The minimal polynomial of six Pauli strings on three qubits

Each site has a spin ½ with Pauli matrices X, Y, Z, and a string is a product of these. Without writing a matrix, find the lowest eigenvalue E₀ of
  (a) H = X₁X₂ + Z₁Z₂ − Z₁Y₃ + Z₂X₃ − 2X₂Z₃ − Z₂Y₃
  (b) H = 2X₁X₂ + Z₁Z₂ + 2Z₁Y₃ − 2Z₂X₃ + X₂Z₃ + 2Z₂Y₃
  (c) H = X₁X₂ + Z₁Z₂ + Z₁Y₃ + Z₂X₃ − X₂Z₃ + Z₂Y₃

Bounds are rounded outwards (lower ones down, upper ones up). Percentages come from the rounded numbers as printed, and are rounded up.

(a) In H², only commuting pairs leave cross terms:
  2(X₁X₂)(Z₁Z₂) = −2Y₁Y₂
  2(X₁X₂)(−2X₂Z₃) = −4X₁Z₃
  2(Z₁Z₂)(−Z₁Y₃) = −2Z₂Y₃
  2(Z₁Z₂)(Z₂X₃) = 2Z₁X₃
  2(Z₁Z₂)(−Z₂Y₃) = −2Z₁Y₃
  2(−Z₁Y₃)(−Z₂Y₃) = 2Z₁Z₂
  2(Z₂X₃)(−2X₂Z₃) = −4Y₂Y₃
  2(−2X₂Z₃)(−Z₂Y₃) = −4Y₂X₃
Multiplying on,
  H² = 9 − 2Y₁Y₂ − 4X₁Z₃ − 2Z₂Y₃ + 2Z₁X₃ − 2Z₁Y₃ + 2Z₁Z₂ − 4Y₂Y₃ − 4Y₂X₃
  H³ = 6 + 19X₁X₂ + 17Z₁Z₂ − 13Z₁Y₃ + 19Z₂X₃ − 30X₂Z₃ − 21Z₂Y₃ − 4Y₁X₃ − 4Y₂X₃ − 2Y₁Y₂ + 2Z₁X₃ + 4Z₁Y₂
  H⁴ = 149 − 36Y₁Y₂ − 72X₁Z₃ − 44Z₂Y₃ + 36Z₁X₃ − 44Z₁Y₃ + 44Z₁Z₂ − 72Y₂Y₃ − 72Y₂X₃ − 16X₂Z₃ + 8X₁X₂ + 8Z₂X₃

Try H⁴ = a + bH + cH² + dH³. Four of the coefficients require
  X₁Z₃: −4c = −72
  Y₁X₃: −4d = 0
  X₁X₂: b + 19d = 8
  constant: a + 9c + 6d = 149
The only solution is a = −13, b = 8, c = 18, d = 0, and it fits every string. No lower degree works, so the eigenvalues are exactly the roots of x⁴ − 18x² − 8x + 13. At x = −3.89 − u, it is u⁴ + 15.56u³ + 72.7926u² + 103.41…u + 0.722…, which has no zero for u ≥ 0, and at x = −3.88 it has the other sign, about −0.30. So the lowest root lies between −3.89 and −3.88.

For comparison, take the state (unnormalized, with Z = 1 on ↑):
  (5 + i)|↑↑↑⟩ + (−4 + 3i)|↑↑↓⟩ + 7|↑↓↑⟩ + (6 − 2i)|↑↓↓⟩ − 3|↓↑↑⟩ + (−2 + i)|↓↑↓⟩ − 2|↓↓↑⟩ + |↓↓↓⟩ on sites 1, 2 and 3, with ⟨X₁X₂⟩ = −98/159, ⟨Z₁Z₂⟩ = −47/159, ⟨Z₁Y₃⟩ = 16/159, ⟨X₂Z₃⟩ = 146/159, ⟨Z₂X₃⟩ = −34/53, ⟨Z₂Y₃⟩ = 20/53
This gives ⟨H⟩ = −98/159 − 47/159 − 16/159 − 34/53 − 2·(146/159) − 20/53 = −205/53 ≤ −3.8679. So −3.89 ≤ E₀ ≤ −3.88, and that state misses at most 0.57% of E₀.

(b) The cross terms are
  2(2X₁X₂)(Z₁Z₂) = −4Y₁Y₂
  2(2X₁X₂)(X₂Z₃) = 4X₁Z₃
  2(Z₁Z₂)(2Z₁Y₃) = 4Z₂Y₃
  2(Z₁Z₂)(−2Z₂X₃) = −4Z₁X₃
  2(Z₁Z₂)(2Z₂Y₃) = 4Z₁Y₃
  2(2Z₁Y₃)(2Z₂Y₃) = 8Z₁Z₂
  2(−2Z₂X₃)(X₂Z₃) = −4Y₂Y₃
  2(X₂Z₃)(2Z₂Y₃) = −4Y₂X₃
Multiplying on,
  H² = 18 − 4Y₁Y₂ + 4X₁Z₃ + 4Z₂Y₃ − 4Z₁X₃ + 4Z₁Y₃ + 8Z₁Z₂ − 4Y₂Y₃ − 4Y₂X₃
  H³ = 24 + 44X₁X₂ + 50Z₁Z₂ + 56Z₁Y₃ − 44Z₂X₃ + 42X₂Z₃ + 60Z₂Y₃ − 8Y₁X₃ − 4Y₂X₃ − 16Y₁Y₂ − 16Z₁X₃ − 8Z₁Y₂
  H⁴ = 500 − 144Y₁Y₂ + 144X₁Z₃ + 208Z₂Y₃ − 144Z₁X₃ + 208Z₁Y₃ + 320Z₁Z₂ − 144Y₂Y₃ − 144Y₂X₃ + 32X₂Z₃ + 64X₁X₂ − 64Z₂X₃

Try H⁴ = a + bH + cH² + dH³. Four of the coefficients require
  X₁Z₃: 4c = 144
  Y₁X₃: −8d = 0
  X₁X₂: 2b + 44d = 64
  constant: a + 18c + 24d = 500
The only solution is a = −148, b = 32, c = 36, d = 0, which fits every string and gives x⁴ − 36x² − 32x + 148. At x = −4.78 − u, it is u⁴ + 19.12u³ + 101.0904u² + 124.70…u + 0.466…, and at x = −4.77 it is about −0.77. So the lowest root lies between −4.78 and −4.77.

For comparison, take the state:
  (6 + 2i)|↑↑↑⟩ + (5 − i)|↑↑↓⟩ − 7|↑↓↑⟩ + (6 + 2i)|↑↓↓⟩ + (5 − 3i)|↓↑↑⟩ + (−1 − 4i)|↓↑↓⟩ + (−6 + 3i)|↓↓↑⟩ + (−2 − 6i)|↓↓↓⟩ on sites 1, 2 and 3, with ⟨X₁X₂⟩ = −166/291, ⟨Z₁Z₂⟩ = 11/291, ⟨Z₁Y₃⟩ = −98/291, ⟨X₂Z₃⟩ = −90/97, ⟨Z₂X₃⟩ = 166/291, ⟨Z₂Y₃⟩ = −134/291
This gives ⟨H⟩ = 2·(−166/291) + 11/291 + 2·(−98/291) − 2·(166/291) − 90/97 + 2·(−134/291) = −1387/291 ≤ −4.7663. So −4.78 ≤ E₀ ≤ −4.77, and that state misses at most 0.29% of E₀.

(c) The cross terms are
  2(X₁X₂)(Z₁Z₂) = −2Y₁Y₂
  2(X₁X₂)(−X₂Z₃) = −2X₁Z₃
  2(Z₁Z₂)(Z₁Y₃) = 2Z₂Y₃
  2(Z₁Z₂)(Z₂X₃) = 2Z₁X₃
  2(Z₁Z₂)(Z₂Y₃) = 2Z₁Y₃
  2(Z₁Y₃)(Z₂Y₃) = 2Z₁Z₂
  2(Z₂X₃)(−X₂Z₃) = −2Y₂Y₃
  2(−X₂Z₃)(Z₂Y₃) = 2Y₂X₃
Multiplying on,
  H² = 6 − 2Y₁Y₂ − 2X₁Z₃ + 2Z₂Y₃ + 2Z₁X₃ + 2Z₁Y₃ + 2Z₁Z₂ − 2Y₂Y₃ + 2Y₂X₃
  H³ = 6 + 10X₁X₂ + 14Z₁Z₂ + 10Z₁Y₃ + 10Z₂X₃ − 12X₂Z₃ + 12Z₂Y₃ + 2Y₁X₃ + 2Y₂X₃ − 2Y₁Y₂ + 2Z₁X₃ − 2Z₁Y₂
  H⁴ = 68 − 24Y₁Y₂ − 24X₁Z₃ + 32Z₂Y₃ + 24Z₁X₃ + 32Z₁Y₃ + 32Z₁Z₂ − 24Y₂Y₃ + 24Y₂X₃ − 8X₂Z₃ + 8X₁X₂ + 8Z₂X₃

Try H⁴ = a + bH + cH² + dH³. Four of the coefficients require
  X₁Z₃: −2c = −24
  Y₁X₃: 2d = 0
  X₁X₂: b + 10d = 8
  constant: a + 6c + 6d = 68
The only solution is a = −4, b = 8, c = 12, d = 0, which fits every string and gives x⁴ − 12x² − 8x + 4. At x = −2.98 − u, it is u⁴ + 11.92u³ + 41.2824u² + 42.33…u + 0.136…, and at x = −2.97 it is about −0.28. So the lowest root lies between −2.98 and −2.97.

For comparison, take the state:
  (4 − i)|↑↑↑⟩ + (−3 − 2i)|↑↑↓⟩ + 7|↑↓↑⟩ + (5 + i)|↑↓↓⟩ − 5|↓↑↑⟩ − 3|↓↓↑⟩ − i|↓↓↓⟩ on sites 1, 2 and 3, with ⟨X₁X₂⟩ = ⟨Z₂X₃⟩ = −9/14, ⟨Z₁Z₂⟩ = −3/7, ⟨Z₁Y₃⟩ = −1/10, ⟨X₂Z₃⟩ = 6/7, ⟨Z₂Y₃⟩ = −3/10
This gives ⟨H⟩ = −9/14 − 3/7 − 1/10 − 9/14 − 6/7 − 3/10 = −104/35 ≤ −2.9714. So −2.98 ≤ E₀ ≤ −2.9714, and that state misses at most 0.29% of E₀.